Effective mass along ∇x from the ground state's density, in a hexagonal lattice with plane group p3

In the infinite continuum, H = −∇² + (∇²√ρ)/√ρ has ground state √ρ, where

ρ = 1 + 0.2 C₁ + 0.1 C₂ + 0.2 C₃ + 0.25 C₄
C₁ = cos x + cos y + cos(x − y)
C₂ = sin x − sin y − sin(x − y)
C₃ = sin(2x − y) − sin(x − 2y) − sin(x + y)
C₄ = sin 2x − sin 2y − sin(2x − 2y)

The coordinates are the phases of the reciprocal basis vectors, in which ∇² = ∂x² + ∂x∂y + ∂y². For small k along ∇x the lowest band is φ|k|². Bound φ = m/m*, which is also a mean-field condensate's superfluid fraction at this density.

Bounds and percentage ranges are rounded outwards (lower limits down, upper ones up). Percentages come from the printed numbers.

For periodic u, the state √ρ exp(iκ(x + u)) has energy κ²J, where J = ⟨ρ|∇(x + u)|²⟩ is a mean over the cell. The best u is exact to order κ², so φ = min J. Subdividing the cell proves 0.11 ≤ ρ ≤ 2, so φ ≥ 0.11. By Cauchy–Schwarz, any conserved current also gives a lower bound. A uniform one gives φ ≥ 1/⟨1/ρ⟩ ≥ 0.70. At fixed x, ρ averages to 1 + 0.2 cos x + 0.1 sin x + 0.25 sin 2x, so the best u(x) gives the harmonic mean of that, φ ≤ 0.95.

Any u has a residual r = ∇·ρ∇(x + u), and correcting it would lower J by exactly ⟨r (−∇·ρ∇)⁻¹ r⟩. Replacing ρ there by its extremes puts the minimum between J − R/0.11 and J − R/2, where R = ⟨r (−∇²)⁻¹ r⟩. These 38 waves are needed, with −∇²f = tf:

wave | t | mean square
f₁ = cos x | 1 | 1/2
f₂ = sin x | 1 | 1/2
f₃ = cos(x − y) | 1 | 1/2
f₄ = sin(x − y) | 1 | 1/2
f₅ = cos y | 1 | 1/2
f₆ = sin y | 1 | 1/2
f₇ = cos(2x − y) | 3 | 1/2
f₈ = cos(x + y) | 3 | 1/2
f₉ = cos 2x | 4 | 1/2
f₁₀ = cos(2x − 2y) | 4 | 1/2
f₁₁ = cos 2y | 4 | 1/2
f₁₂ = sin(2x − y) | 3 | 1/2
f₁₃ = sin(x + y) | 3 | 1/2
f₁₄ = sin(x − 2y) | 3 | 1/2
f₁₅ = sin 2x | 4 | 1/2
f₁₆ = sin(2x − 2y) | 4 | 1/2
f₁₇ = sin 2y | 4 | 1/2
f₁₈ = cos(3x − y) | 7 | 1/2
f₁₉ = sin(3x − y) | 7 | 1/2
f₂₀ = cos(3x − 2y) | 7 | 1/2
f₂₁ = sin(3x − 2y) | 7 | 1/2
f₂₂ = cos(2x + y) | 7 | 1/2
f₂₃ = sin(2x + y) | 7 | 1/2
f₂₄ = sin(2x − 3y) | 7 | 1/2
f₂₅ = cos(x + 2y) | 7 | 1/2
f₂₆ = sin(x + 2y) | 7 | 1/2
f₂₇ = sin(x − 3y) | 7 | 1/2
f₂₈ = cos 3x | 9 | 1/2
f₂₉ = sin 3x | 9 | 1/2
f₃₀ = sin(3x − 3y) | 9 | 1/2
f₃₁ = sin 3y | 9 | 1/2
f₃₂ = sin(4x − 2y) | 12 | 1/2
f₃₃ = sin(2x + 2y) | 12 | 1/2
f₃₄ = sin(4x − y) | 13 | 1/2
f₃₅ = sin(4x − 3y) | 13 | 1/2
f₃₆ = sin(3x + y) | 13 | 1/2
f₃₇ = sin(x + 3y) | 13 | 1/2
f₃₈ = sin 4x | 16 | 1/2

∇x·∇C₁ = −f₂ − 0.5 f₄ − 0.5 f₆, ∇x·∇C₂ = f₁ − 0.5 f₃ − 0.5 f₅, ∇x·∇C₃ = 1.5 f₇ − 1.5 f₈ and ∇x·∇C₄ = 2 f₉ − f₁₀ − f₁₁. So u = 0 has r = 0.1 f₁ − 0.2 f₂ − 0.05 f₃ − 0.1 f₄ − 0.05 f₅ − 0.1 f₆ + 0.3 f₇ − 0.3 f₈ + 0.5 f₉ − 0.25 f₁₀ − 0.25 f₁₁ and R = 0.1²×(1/2)/1 + 0.2²×(1/2)/1 + 0.05²×(1/2)/1 + 0.1²×(1/2)/1 + 0.05²×(1/2)/1 + 0.1²×(1/2)/1 + 0.3²×(1/2)/3 + 0.3²×(1/2)/3 + 0.5²×(1/2)/4 + 0.25²×(1/2)/4 + 0.25²×(1/2)/4 ≈ 0.114375, giving −0.04 ≤ φ ≤ 0.95, which gains nothing from below. Next vary u in f₂, f₇, f₈ and f₉.

−∇·(C₁∇f₂) = (1/4) f₄ + (1/4) f₆ + (3/4) f₁₂ + (3/4) f₁₃ + f₁₅
−∇·(C₂∇f₂) = −(1/4) f₃ − (1/4) f₅ + (3/4) f₇ + (3/4) f₈ − f₉
−∇·(C₃∇f₂) = −(1/4) f₃ + (1/4) f₅ + (1/2) f₁₀ − (1/2) f₁₁ − (5/4) f₁₈ + (5/4) f₂₂
−∇·(C₄∇f₂) = −(1/2) f₁ + f₂₀ + f₂₅ − (3/2) f₂₈
−∇·(C₁∇f₇) = (3/4) f₁ + (3/4) f₃ + (3/2) f₉ + (3/2) f₁₀ + (9/4) f₁₈ + (9/4) f₂₀
−∇·(C₂∇f₇) = (3/4) f₂ − (3/4) f₄ − (3/2) f₁₅ + (3/2) f₁₆ + (9/4) f₁₉ − (9/4) f₂₁
−∇·(C₃∇f₇) = (3/4) f₁₃ + (3/4) f₁₄ − (9/4) f₂₉ − (9/4) f₃₀ + 3 f₃₂
−∇·(C₄∇f₇) = −(3/2) f₂₃ + (3/2) f₂₄ + 3 f₃₄ − 3 f₃₅
−∇·(C₁∇f₈) = (3/4) f₁ + (3/4) f₅ + (3/2) f₉ + (3/2) f₁₁ + (9/4) f₂₂ + (9/4) f₂₅
−∇·(C₂∇f₈) = (3/4) f₂ − (3/4) f₆ − (3/2) f₁₅ + (3/2) f₁₇ + (9/4) f₂₃ − (9/4) f₂₆
−∇·(C₃∇f₈) = −(3/4) f₁₂ + (3/4) f₁₄ + (9/4) f₂₉ + (9/4) f₃₁ − 3 f₃₃
−∇·(C₄∇f₈) = −(3/2) f₁₉ − (3/2) f₂₇ + 3 f₃₆ − 3 f₃₇
−∇·(C₁∇f₉) = f₁ + (3/2) f₇ + (3/2) f₈ + (5/2) f₁₈ + (5/2) f₂₂ + 3 f₂₈
−∇·(C₂∇f₉) = −f₂ + (3/2) f₁₂ + (3/2) f₁₃ − (5/2) f₁₉ − (5/2) f₂₃ + 3 f₂₉
−∇·(C₃∇f₉) = (1/2) f₄ − (1/2) f₆ − 2 f₂₁ + 2 f₂₆ + (7/2) f₃₄ − (7/2) f₃₆
−∇·(C₄∇f₉) = f₁₆ + f₁₇ − 3 f₃₂ − 3 f₃₃ + 4 f₃₈

With coefficients c₂, c₇, c₈ and c₉, J = 1 + 0.2 c₂ − 0.3 c₇ + 0.3 c₈ − 0.5 c₉ + 0.5 c₂² + 0.075 c₂c₇ + 0.075 c₂c₈ − 0.1 c₂c₉ + 1.5 c₇² + 0.3 c₇c₉ + 1.5 c₈² + 0.3 c₈c₉ + 2 c₉². Near its minimum, u = −0.19 f₂ + 0.09 f₇ − 0.11 f₈ + 0.12 f₉ has J ≈ 0.921 and
r = 0.05525 f₁ + 0.0035 f₂ − 0.07775 f₃ − 0.09575 f₄ − 0.02875 f₅ − 0.08675 f₆ + 0.00825 f₇ + 0.00825 f₈ + 0.007 f₉ − 0.258 f₁₀ − 0.236 f₁₁ − 0.006 f₁₂ − 0.003 f₁₃ + 0.003 f₁₄ + 0.035 f₁₅ − 0.0435 f₁₆ − 0.0135 f₁₇ − 0.148 f₁₈ − 0.0315 f₁₉ + 0.007 f₂₀ + 0.06825 f₂₁ + 0.037 f₂₂ + 0.0885 f₂₃ − 0.03375 f₂₄ + 0.097 f₂₅ − 0.07275 f₂₆ − 0.04125 f₂₇ − 0.14325 f₂₈ + 0.054 f₂₉ + 0.0405 f₃₀ + 0.0495 f₃₁ + 0.036 f₃₂ + 0.024 f₃₃ − 0.1515 f₃₄ + 0.0675 f₃₅ + 0.1665 f₃₆ − 0.0825 f₃₇ − 0.12 f₃₈.
Then R ≈ 0.0374 (its largest parts being 22% from f₁₀, 19% from f₁₁ and 12% from f₄), so 0.58 ≤ φ ≤ 0.91. The best u has the symmetry of ∇x·∇ρ, and all such waves up to a cutoff give:

symmetrized waves in u | J ≤ | φ ≥ | φ ≤ | width/(1 − φ) | time
18 with t ≤ 4 | 0.90 | 0.78 | 0.89 | 90% | 0.7 ms
42 with t ≤ 12 | 0.885 | 0.849 | 0.883 | 28% | 0.5 ms
96 with t ≤ 27 | 0.8792 | 0.8752 | 0.8790 | 3.1% | 0.8 ms
222 with t ≤ 61 | 0.87840 | 0.87800 | 0.87838 | 0.31% | 2 ms
378 with t ≤ 103 | 0.878315 | 0.878257 | 0.878312 | 0.045% | 6 ms

So 1.138547 ≤ m*/m ≤ 1.138619. Second order in ρ − 1 gives 1 − 0.114375, which is provably too high, by 6.0% to 6.1% of 1 − φ.

Changing the modulation gives:

ρ | second order | certified φ
1 + 0.1 C₁ + 0.05 C₂ + 0.1 C₃ + 0.125 C₄ | 0.971 | [0.971, 0.972]
1 − 0.1 C₁ − 0.05 C₂ − 0.1 C₃ − 0.125 C₄ | 0.971 | [0.968, 0.969]
1 + 0.1 C₂ + 0.2 C₃ + 0.25 C₄ | 0.916 | [0.902, 0.903]
1 + 0.2 C₁ + 0.2 C₃ + 0.25 C₄ | 0.893 | [0.872, 0.873]
1 + 0.2 C₁ + 0.1 C₂ + 0.25 C₄ | 0.916 | [0.918, 0.919]
1 + 0.2 C₁ + 0.1 C₂ + 0.2 C₃ | 0.933 | [0.926, 0.927]